Two-sided Dirac bounds for a quark with scalar confinement

In the continuum in three dimensions (ħ = c = 1, unit mass), the radial Dirac equations are G′ + κG/r = (1 + S + E − V)F and F′ − κF/r = (1 + S − E + V)G, with V = 0 and S = 2√r. Bound the lowest level above −1 for κ = −1, κ = −2 and κ = 1. Errors are relative to E.

Bounds are rounded outwards (lower ones down, upper ones up). Errors come from the printed numbers.

Eliminating F shows that Q = ∫[(G′ + κG/r)²/(1 + S + E − V) + (1 + S − E + V)G²] dr vanishes on an eigenfunction. Its denominator is positive for E > −1, as V ≤ S. Completing the square with any guess y(r) for −F/G gives Q ≥ ∫(1 + y²)(L − E)G² dr, where L = V + ((1 + S)(1 − y²) + y′ − 2κy/r)/(1 + y²). So E ≥ inf L. Since Q falls as E rises, any G with Q < 0 at a trial energy puts a level below it (Talman's minimax). Averages are taken in G². From a simple start, and with coefficients from convex optimization, each step adds the term that does best and can be rounded and proved in interval arithmetic, with near ties going to the shorter formula. A few of the others, picked by rank, are compared with it, using unrounded and uncertified optima. The tables give L at a few radii, the lower bound's error, and the time to round and prove it. Errors are measured from the middle of a validated node count's interval.

Take κ = −1.
1. With y = 0.26, L = V + (0.9324(1 + S) + 0.52/r)/1.0676 ≥ 3.03, tightest at r ≈ 0.68.
2. Adding e^(−r) removes 96% of the error. That gain would be 99.6% as large with r/(1 + r) and 44% with r e^(−r). With y = 0.427 − 0.387e^(−r), y′ + 2y/r = 0.854/r + 0.387(r − 2)e^(−r)/r and L ≥ 3.2079, tightest at r ≈ 0.39 and 1.1.
3. Adding r/(4 + r²) removes 71% of the error. That gain would be 57% as large with r e^(−10r) and 21% with r/√(0.01 + r²). With y = 0.6 − 0.5725e^(−r) − 0.5202r/(4 + r²), y′ + 2y/r = 1.2/r + 0.5725(r − 2)e^(−r)/r − 0.5202(12 + r²)/(4 + r²)² and L ≥ 3.2129, tightest at r ≈ 0.42 and 1.7.
4. Adding r/√(0.04 + r²) removes 84% of the error. That gain would be 82% as large with r/(0.0025 + r²) and 37% with 1/(1 + r). With y = 0.583 − 0.5784e^(−r) − 0.5404r/(4 + r²) + 0.02288r/√(0.04 + r²), y′ + 2y/r = 1.166/r + 0.5784(r − 2)e^(−r)/r − 0.5404(12 + r²)/(4 + r²)² + 0.1144(3 + 50r²)/(1 + 25r²)^(3/2) and L ≥ 3.21462, tightest at r ≈ 0.32, 0.92 and 1.9.
A node count gives 3.214948 < E < 3.214949.
step | L(0.2) | L(0.47) | L(0.82) | L(1.3) | L(2) | error | time
1 | 4.09 | 3.11 | 3.05 | 3.24 | 3.59 | 5.8% | 10 ms
2 | 3.2504 | 3.2095 | 3.2109 | 3.2095 | 3.2605 | 0.22% | 0.1 s
3 | 3.2351 | 3.2131 | 3.2132 | 3.2131 | 3.2137 | 0.064% | 0.2 s
4 | 3.21608 | 3.21514 | 3.21469 | 3.21505 | 3.21477 | 0.010% | 0.4 s
G = r e^(−1.6r) has ⟨V + S⟩ = 15√5 √π/32 ≈ 1.85781 and ⟨1.6²/(4.279 + S − V)⟩ ≈ 0.42044, whose sum is below 2.279, so E ≤ 3.279 (2.0%). G = r e^(−4√(r² + 4)) has ⟨V + S⟩ ≈ 1.8010849 and ⟨(4r/√(4 + r²))²/(4.21574 + S − V)⟩ ≈ 0.4146459, whose sum is below 2.21574, so E ≤ 3.21574 (0.025%). The Schrödinger equation gives about 3.779, rest mass included, which these bounds exclude even without the node count.

Take κ = −2.
1. With y = 0.27, L = V + (0.9271(1 + S) + 1.08/r)/1.0729 ≥ 3.59, tightest at r ≈ 1.1.
2. Adding r/(2 + r) removes 99% of the error. That gain would be 97% as large with r/√(4 + r²). With y = 0.035 + 0.6128r/(2 + r), y′ + 4y/r = 0.14/r + 1.2256(5 + 2r)/(2 + r)² and L ≥ 3.7088, tightest at r ≈ 0.82 and 1.7.
3. Adding r e^(−2r) removes 63% of the error. That gain would be 95% as large with e^(−5r). With y = 0.01 + 0.6586r/(2 + r) + 0.067r e^(−2r), y′ + 4y/r = 0.04/r + 1.3172(5 + 2r)/(2 + r)² + 0.067(5 − 2r)e^(−2r) and L ≥ 3.70968, tightest at r ≈ 0.95.
A node count gives 3.710207 < E < 3.710208.
step | L(0.4) | L(0.81) | L(1.2) | L(1.7) | L(2) | error | time
1 | 4.47 | 3.66 | 3.60 | 3.71 | 3.81 | 3.2% | 10 ms
2 | 3.7362 | 3.7088 | 3.7094 | 3.7089 | 3.7093 | 0.038% | 90 ms
3 | 3.71383 | 3.70984 | 3.70997 | 3.71039 | 3.71011 | 0.014% | 0.2 s
G = r² e^(−1.9r) has ⟨V + S⟩ = 315√95 √π/2432 ≈ 2.23761 and ⟨1.9²/(4.757 + S − V)⟩ ≈ 0.51881, whose sum is below 2.757, so E ≤ 3.757 (1.3%). G = r² e^(−3.59√(r² + 4)) has ⟨V + S⟩ ≈ 2.2027746 and ⟨(3.59r/√(4 + r²))²/(4.71041 + S − V)⟩ ≈ 0.5076322, whose sum is below 2.71041, so E ≤ 3.71041 (0.0055%).

Take κ = 1.
1. With y = −0.605/r + 0.4, y′ − 2y/r = 1.815/r² − 0.8/r and L ≥ 3.708, tightest at r ≈ 1.3.
2. Adding r e^(−0.2r) removes 98% of the error. That gain would be 99.6% as large with r/(25 + r²). With y = −0.578/r + 0.25 + 0.12505r e^(−0.2r), y′ − 2y/r = 1.734/r² − 0.5/r − 0.02501(5 + r)e^(−0.2r) and L ≥ 3.76629, tightest at r ≈ 0.56 and 1.5.
3. Adding 1/(5 + r) removes 70% of the error. That gain would be 93% as large with e^(−0.2r). With y = −0.58/r + 0.51 + 0.06838r e^(−0.2r) − 1.2686/(5 + r), y′ − 2y/r = 1.74/r² − 1.02/r − 0.013676(5 + r)e^(−0.2r) + 1.2686(10 + 3r)/(r(5 + r)²) and L ≥ 3.76697, tightest at r ≈ 0.36, 0.97 and 1.8.
A node count gives 3.7672633 < E < 3.7672634.
step | L(0.3) | L(0.76) | L(1.2) | L(1.7) | L(2) | error | time
1 | 3.907 | 3.806 | 3.710 | 3.751 | 3.810 | 1.6% | 90 ms
2 | 3.76978 | 3.76650 | 3.76659 | 3.76657 | 3.76884 | 0.026% | 0.2 s
3 | 3.76750 | 3.76717 | 3.76707 | 3.76700 | 3.76713 | 0.0078% | 0.3 s
G = r² e^(−1.8r) has ⟨V + S⟩ = 105√10 √π/256 ≈ 2.29892 and ⟨(3/r − 1.8)²/(4.821 + S − V)⟩ ≈ 0.52136, whose sum is below 2.821, so E ≤ 3.821 (1.4%). G = r² e^(−4.56√(r² + 9)) has ⟨V + S⟩ ≈ 2.24116951 and ⟨(3/r − 4.56r/√(9 + r²))²/(4.76736 + S − V)⟩ ≈ 0.52618608, whose sum is below 2.76736, so E ≤ 3.76736 (0.0026%).

Without the node counts, the best bounds above put E(−2) − E(−1) between 0.4939 and 0.4958, and E(1) − E(−2) between 0.0565 and 0.0577, which fixes the sign of this spin–orbit splitting.